Driven two-mode Jaynes–Cummings model with a Kerr term: fifth level of a sector

A doublet (σz = ±1, σ₊ = σ₋† = |↑⟩⟨↓|) couples to untruncated oscillators a and b. In units of a's quantum,
H = a†a + 2b†b + 0.5σz + 0.05a†²a² + 0.4(abσ₊ + a†b†σ₋) + 0.25(σ₊ + σ₋).
Enclose the fifth-lowest eigenvalue E among the states that H connects to |0,0,↓⟩ (no quanta in a, none in b).

Bounds are rounded outwards (lower ones down, upper ones up). Gaps and percentage errors come from the printed numbers.

abσ₊ annihilates |0,0,↓⟩, and σ₊ and a†b†σ₋ alternately generate |0,0,↓⟩, |0,0,↑⟩, |1,1,↓⟩, |1,1,↑⟩, |2,2,↓⟩, …. In this chain d(n) = ⟨n|H|n⟩ and β(n) = ⟨n−1|H|n⟩², counting sites from 0.
|j,j,↓⟩: d(2j) = j + 2j − 0.5 + 0.05j(j−1) = 0.05j² + 2.95j − 0.5, β(2j) = 0.16j².
|j,j,↑⟩: d(2j+1) = j + 2j + 0.5 + 0.05j(j−1) = 0.05j² + 2.95j + 0.5, β(2j+1) = 0.0625.
Thus d = −0.5, 0.5, 2.5, 3.5, 5.6, 6.6, 8.8, 9.8, … and β = 0, 0.0625, 0.16, 0.0625, 0.64, 0.0625, 1.44, 0.0625, ….

For any weight q > 0, a link can lower the energy by at most qψ(n)² + (β/q)ψ(n−1)², by a completed square. So H ≥ diag R, with R(n) = d(n) − q(n) − β(n+1)/q(n+1) and q(0) = 0. For the tail, q(2j) = 0.8j and q(2j+1) = 0.25 give
R(2j) = 0.05j² + 2.95j − 0.5 − 0.8j − 0.25 = 0.05j² + 2.15j − 0.75,
R(2j+1) = 0.05j² + 2.95j + 0.5 − 0.25 − 0.2(j+1) = 0.05j² + 2.75j + 0.05.
Beyond site 7, R(n) ≥ R(8) = 8.65 ≥ x = 5.731, so there the pivots of H − x, eliminated inwards by p(n) = d(n) − x − β(n+1)/p(n+1), are at least q(n). From q(8) = 3.2, rounding down:
p(7): 4.069 − 2.56/3.2 → 3.269
p(6): 3.069 − 0.0625/3.269 → 3.049
p(5): 0.869 − 1.44/3.049 → 0.396
p(4): −0.131 − 0.0625/0.396 → −0.289
p(3): −2.231 + 0.64/0.289 → −0.017
p(2): −3.231 + 0.0625/0.017 → 0.445
p(1): −5.231 − 0.16/0.445 → −5.591
p(0): −6.231 + 0.0625/5.591 → −6.22
With four negative pivots, Sylvester's law of inertia allows at most four levels below x, so E ≥ 5.731.

Cutting the chain after site 7 can only raise each level (Ritz). At x = 5.733, rounding up:
p(7): 4.067 → 4.067
p(6): 3.067 − 0.0625/4.067 → 3.052
p(5): 0.867 − 1.44/3.052 → 0.396
p(4): −0.133 − 0.0625/0.396 → −0.29
p(3): −2.233 + 0.64/0.29 → −0.026
p(2): −3.233 + 0.0625/0.026 → −0.829
p(1): −5.233 + 0.16/0.829 → −5.039
p(0): −6.233 + 0.0625/5.039 → −6.22
Five are negative, so E < 5.733.

Likewise, with more digits and enough sites to converge, for levels 1 to 6:
level | uncoupled | lower | upper
1 | −0.5 | −0.5620 | −0.5619
2 | 0.5 | 0.4833 | 0.4834
3 | 2.5 | 2.5017 | 2.5018
4 | 3.5 | 3.3027 | 3.3028
5 | 5.6 | 5.7316 | 5.7317
6 | 6.6 | 6.2085 | 6.2086
Levels 5 and 6 stay at least 0.476 apart.

Levels 4 to 6 have the mean spacing D ≈ 1.45. Each row is a separate certificate, whose pivots keep more digits than the worked ones.
last site kept | lower (pivots) | upper (chain cut there) | gap/D | time
4 | 5.65 | 5.88 | 0.16 | 3 ms
5 | 5.69 | 5.81 | 0.083 | 3 ms
6 | 5.721 | 5.733 | 0.0083 | 3 ms
7 | 5.73157 | 5.73172 | 1.0e-4 | 3 ms
8 | 5.7316493 | 5.7316524 | 2.1e-6 | 3 ms
9 | 5.731652222 | 5.731652238 | 1.1e-8 | 4 ms

The uncertified eigenvector's largest weights are 62.8% on |2,2,↓⟩, 25.0% on |2,2,↑⟩ and 8.2% on |1,1,↑⟩, with ⟨a†a⟩ ≈ 1.96, ⟨b†b⟩ ≈ 1.96 and ⟨σz⟩ ≈ −0.335. Second-order perturbation theory about site 4 gives 5.6 + 0.64/2.1 − 0.0625/1 ≈ 5.842, which is too high by 7.6% of D.